A local average in the hard-core lattice gas on the bilayer triangular lattice

The infinite bilayer triangular lattice has sites A and B in each cell (x,y). The bonds are A–A(1,0), A–A(0,1), A–A(1,−1), A–B, B–B(1,0), B–B(0,1), B–B(1,−1) and their translates, where a bare letter means cell 0. Each site holds n = 0 or 1 particles. The Boltzmann weight has a factor (1 − nᵢnⱼ) for each bond and (2/3)^nᵢ for each site. Bound ⟨nᵢ⟩ on site B, averaged over the lattice's symmetries, in any periodic Gibbs state.

Bounds are rounded outwards (lower ones down, upper ones up), and the gaps between them come from the printed numbers.

Averaging over lattice symmetries keeps a state Gibbs. In a Gibbs state any finite set of free sites has Boltzmann probabilities given its boundary (the Dobrushin–Lanford–Ruelle equations), but the boundary's distribution is unknown. So any quantity's average lies between its least and greatest conditional mean, and terms that average to zero by symmetry may be added to it first. The tables give these conditional means, with one boundary state for each distinct row of means, and in each ⟨X⟩ is the wanted average. Boundary states that break an exclusion, or leave the free sites no allowed state, cannot occur and are left out.

Let site 0 = A be free, with the boundary 1 = A(1,0), 2 = A(−1,0), 3 = A(0,1), 4 = A(0,−1), 5 = A(1,−1), 6 = A(−1,1), 7 = B. Take X = n₀, Y = (n₁ + n₂ + n₃ + n₄ + n₅ + n₆ + n₇)/7 and V = (n₁ + n₂ + n₃ + n₄ + n₅ + n₆)/6. By symmetry ⟨X⟩ = ⟨Y⟩ and ⟨X⟩ = ⟨V⟩.
boundary | odds 0:1 | X | Y | V | X − (11/15)(X − Y) | X − (4/9)(X − V)
0000000 | 3:2 | 2/5 | 0 | 0 | 0.107 | 2/9
0000001 | 1:0 | 0 | 1/7 | 0 | 11/105 | 0
0000010 | 1:0 | 0 | 1/7 | 1/6 | 11/105 | 0.074
0000011 | 1:0 | 0 | 2/7 | 1/6 | 0.210 | 0.074
0000110 | 1:0 | 0 | 2/7 | 1/3 | 0.210 | 0.148
0000111 | 1:0 | 0 | 3/7 | 1/3 | 0.314 | 0.148
0110100 | 1:0 | 0 | 3/7 | 1/2 | 0.314 | 2/9
0110101 | 1:0 | 0 | 4/7 | 1/2 | 0.419 | 2/9
X − (11/15)(X − Y) is least at 0000001 and 0000010, so ⟨X⟩ ≥ 11/105. X − (4/9)(X − V) is greatest at 0000000, 0110100 and 0110101, so ⟨X⟩ ≤ 2/9.

Using every such identity gives a linear program for the boundary states' probabilities. Each row below adds one set of free sites, which replaces any that it contains. Gaps are relative to |⟨nᵢ⟩|, which is 0.140 at the last row's midpoint.
region added | unknowns | ⟨nᵢ⟩ ≥ | ⟨nᵢ⟩ ≤ | gap | time
each single site | 10 | 0.105 | 0.223 | 84% | 0.02 s
A, A(0,1) | 50 | 0.105 | 0.158 | 38% | 0.03 s
A, B | 69 | 0.105 | 0.158 | 38% | 0.07 s
A, A(1,0), A(0,1) | 79 | 0.105 | 0.153 | 34% | 0.08 s
A, A(0,1), A(0,2) | 271 | 0.122 | 0.150 | 20% | 0.4 s
A(1,−1), A, A(1,0), A(0,1) | 427 | 0.131 | 0.149 | 13% | 0.5 s

In row 4, the range is [0.000, 0.223] from one region and its own symmetries alone, [0.105, 0.176] with identities between single sites and [0.105, 0.155] with those between pairs. With the weight (2/3)^(nᵢ) changed to w^(nᵢ), row 4 gives [0.090, 0.114] at w = 1/3, [0.099, 0.136] at w = 1/2, [0.108, 0.165] at w = 4/5 and [0.109, 0.171] at w = 7/8.